The shared triton in the hydrogen maleate ion

In the hydrogen maleate ion (SMILES O=C([O-])/C=C\C(=O)O), let x be the part of the nuclei's displacement that changes sign when the triton moves from one O to the other, and y the accompanying part that does not, in mass-weighted units of 0.453 and 0.463 √u Å. In cm⁻¹, on the whole plane,

H = −82 ∂²/∂x² − 78.7 ∂²/∂y² + V(x) + 914(y − x²)², V = 180.4x² + 251.2x⁴.

The surface was fitted to MP2/def2-TZVPD energies near the valley, for |x| ≤ 1.25 (rms error 20 cm⁻¹); the rounded numbers define H. With other modes frozen and an approximate barrier, its splittings can be far from the molecule's. Bound the lowest levels that are even and odd in x, E₀ and E₁, and δ = E₁ − E₀. All claims are about this model, not about experiment.

Bounds, including intermediate ones and derived ones, are rounded outwards (lower ones down, upper ones up). Percentages and values of δ come from the printed numbers.

The valley y = x² has one minimum, at the centre. At each x, the motion in y is an oscillator with ground energy √(78.7·914) ≥ 268.201. Replacing it by that number lowers H (Brattsev and Epstein's form of the Born–Oppenheimer bound). The remaining −82 d²/dx² + V has certified levels above 167.379 and 557.730, so E₀ and E₁ are at least 435.580 and 825.931.

The same oscillator state, f(x)exp(−a(y − x²)²/2) with a = √(914/78.7), gives Born and Huang's upper bounds. Its dependence on x adds 2·82·ax² ≤ 558.9x² to V, and the levels are at most 532.344 and 1090.683. Holding the Gaussian at y = 0.15 instead turns V into 20.565 − 93.8x² + 1165.2x⁴, and gives 485.081 and 1008.076.

For a convergent lower bound, set aside 0.2 of the spring as a fixed oscillator:

914(y − x²)² = 182.8(y − 0.15)² + 731.2S² − (182.8/0.8)(x² − 0.15)², S = y − 0.15 − (x² − 0.15)/0.8.

V plus the negative term is about −5112.641 + 929.95x² + 22.7(x² − 15)². So H is two oscillators, with quanta 552.29 and 239.89, plus squares. Bazley and Fox's S² ≥ SPS, with P the projector on products of N states in x, of one parity, and L in y, and the like for the other square, leaves a finite matrix. The upper ends are Ritz values in (N + 1) × (L + 1) states. Past 8 × 6, each row is the tightest on E₀ of three sizes tried.

N × L | E₀ | E₁ | δ | time
3 × 2 | [−930, 489] | [−380, 941] | [−869, 1871] | 20 ms
4 × 3 | [408, 485] | [876, 923] | [391, 515] | 20 ms
6 × 4 | [463, 475] | [900, 919] | [425, 456] | 20 ms
8 × 6 | [470.5, 472.4] | [913.0, 915.6] | [440.6, 445.1] | 30 ms
8 × 11 | [471.869, 471.902] | [915.010, 915.030] | [443.108, 443.161] | 60 ms
11 × 15 | [471.89264, 471.89333] | [915.02543, 915.02579] | [443.1321, 443.1332] | 200 ms

This passes the adiabatic lower bound at 6 × 4. Relative to the zero-point energy 472, that bound is off by 7.7%, Born and Huang's by 13% and the fixed Gaussian's by 2.8%. For this model of the hydrogen maleate ion with a triton, the best bounds above give 443.1321 ≤ δ ≤ 443.1332. Differences of one-sided bounds are not bounds: the valley alone gives δ ≈ 390.351 (too low), Born and Huang's state gives δ ≈ 558.339 (too high) and the fixed Gaussian gives δ ≈ 522.995 (too high).

Gaps and ratios use the printed bounds unless stated. Intermediate decimals and uncertified values are each rounded from full precision.